Barta bounds for the even (0,1) level of charges 4 and 1 in a plane at R = 0.8

An electron in ℝ² has H = −½Δ − 4/r_A − 1/r_B in atomic units, with A and B fixed 0.8 apart. With ξ = (r_A+r_B)/0.8 and η = (r_B−r_A)/0.8, the even (0,1) state is f(ξ)g(η), where f has no node and g has one node. We enclose its energy E without any integral.

Bounds are rounded outwards (lower ones down, upper ones up). Gaps come from the printed bounds.

For E = −(25/8)p², 2r_Ar_B(H−E) acts on fg as the sum of
X = −(ξ²−1)∂² − ξ∂ + p²(ξ²−1) − 4ξ and Y = −(1−η²)∂² + η∂ + p²(1−η²) − 2.4η.
X's lowest eigenvalue α and Y's second β grow with p and cancel at this level, so α + β ≥ 0 at some p proves E ≥ −(25/8)p². Barta's inequality, applied between the nodes, keeps them within the ranges of Xf/f and Yg/g for trial functions with the right numbers of nodes. These ratios have poles unless Xf and Yg vanish at the nodes.

From below, take p = 1.503, t = (ξ−1)/(ξ+1) in [0,1), and f = (ξ+1)^(0.831) e^(−1.503ξ)h(t). Then Xf/f has the term (3.006×1.331 − 4)ξ ≥ 0.000986, and the rest is −2.91349 − 0.27506t − [t(1−t)²h″ + (0.5 − 6.35t − 0.162t²)h′]/h. Put h = exp(∫v dt) with v = 0.043. That makes the rest
−2.93499 − 0.00386t + 0.01066t² − 0.00185t³,
whose turning and end values are −2.93499 at t = 0, −2.93535 at 0.19 and −2.93003 at 1. Adding the ξ term's 0.000986, α ≥ −2.9344.
Put g = (η−0.771)exp(∫v dη) with v = ℓ + (η−0.771)(0.427 − 0.111η), where ℓ ≈ 0.95054 has the least degree that makes Yg vanish at 0.771. Then Yg/g = 2.25901 − 2.4η − 2.25901η² − (1−η²)(0.89862 + 0.41496η + 0.12481η² − 0.11379η³ + 0.01232η⁴) + η(0.62132 + 0.51258η − 0.111η²) − (−1.61173 − 2.12308η − 0.854η² + 0.222η³), the last bracket coming from differentiating the factor (η−0.771). That is
2.97212 − 0.07055η − 0.11861η² + 0.19575η³ + 0.11248η⁴ − 0.11379η⁵ + 0.01232η⁶,
whose turning and end values are 2.96691 at η = −1, 2.93899 at −0.81, 2.98016 at −0.21, 2.93490 at 0.54 and 2.98972 at 1. So β ≥ 2.9348, α + β ≥ 0.0004, and E ≥ −(25/8)(1.503)² ≥ −7.060. Here and below, coefficients are shown rounded, but each step and value uses the exact ones.

From above, take p = 1.488, and f = (ξ+1)^(0.844) e^(−1.488ξ)h(t). Then Xf/f has the term (2.976×1.344 − 4)ξ ≤ −0.000256, and the rest is −2.9337 − 0.2903t − [t(1−t)²h″ + (0.5 − 6.264t − 0.188t²)h′]/h. Put h = exp(∫v dt) with v = 0.045. That makes the rest
−2.9562 − 0.0105t + 0.0125t² − 0.0020t³,
whose turning and end values are −2.9562 at t = 0, −2.9586 at 0.47 and −2.9562 at 1. Adding the ξ term's −0.000256, α ≤ −2.956.
Put g = (η−0.769)exp(∫v dη) with v = ℓ + (η−0.769)(0.424 − 0.102η), where ℓ ≈ 0.9409 has the least degree that makes Yg vanish at 0.769. Then Yg/g = 2.2141 − 2.4η − 2.2141η² − (1−η²)(0.8805 + 0.4139η + 0.1270η² − 0.1025η³ + 0.0104η⁴) + η(0.6149 + 0.5024η − 0.102η²) − (−1.5991 − 2.0859η − 0.848η² + 0.204η³)
= 2.9328 − 0.1131η − 0.1102η² + 0.2104η³ + 0.1166η⁴ − 0.1025η⁵ + 0.0104η⁶,
whose turning and end values are 2.9549 at η = −1, 2.9291 at −0.80, 2.9524 at −0.32, 2.8779 at 0.57 and 2.9443 at 1. So β ≤ 2.955, α + β ≤ −0.001, and E ≤ −(25/8)(1.488)² ≤ −6.919.

At p = 1.503, α's floor −2.9344 becomes −3.19 without the coefficient 0.043. At p = 1.503, β's floor 2.9348 becomes 2.02 with the node 0.771 at 0.721, 2.66 with the node 0.771 at 0.821, 2.21 without the coefficient 0.427 and 2.77 without the coefficient −0.111. Without (ξ+1)^(0.831), Xf/f would fall like −2.497ξ and give no bound.

Tuning p, the nodes and the polynomials in the two exponents, of the listed degrees in t and η, gives these bounds on E. It starts from a fit to the finite-difference results below. The slack is how far the floors lie under α and β at the true p.
degrees | lower | upper | gap/(−E) | slack under α, β | time
0, 1 | −13.3 | −5.3 | 115% | 0.3, 0.8 | 60 ms
0, 2 | −7.91 | −6.69 | 17% | 0.3, 0.09 | 80 ms
1, 3 | −7.05 | −6.93 | 1.7% | 0.0001, 0.02 | 0.1 s
1, 4 | −6.997 | −6.956 | 0.59% | 0.0001, 0.004 | 80 ms
2, 5 | −6.9826 | −6.9805 | 0.030% | 7×10⁻⁶, 0.0003 | 80 ms
3, 7 | −6.98166 | −6.98146 | 0.0029% | <10⁻⁶, 3×10⁻⁵ | 0.1 s
4, 9 | −6.981560 | −6.981542 | 0.00026% | <10⁻⁶, 2×10⁻⁶ | 0.2 s

Finite differences, uncertified, give E ≈ −6.98155 and α = −β ≈ −2.947, with g vanishing at η ≈ 0.769.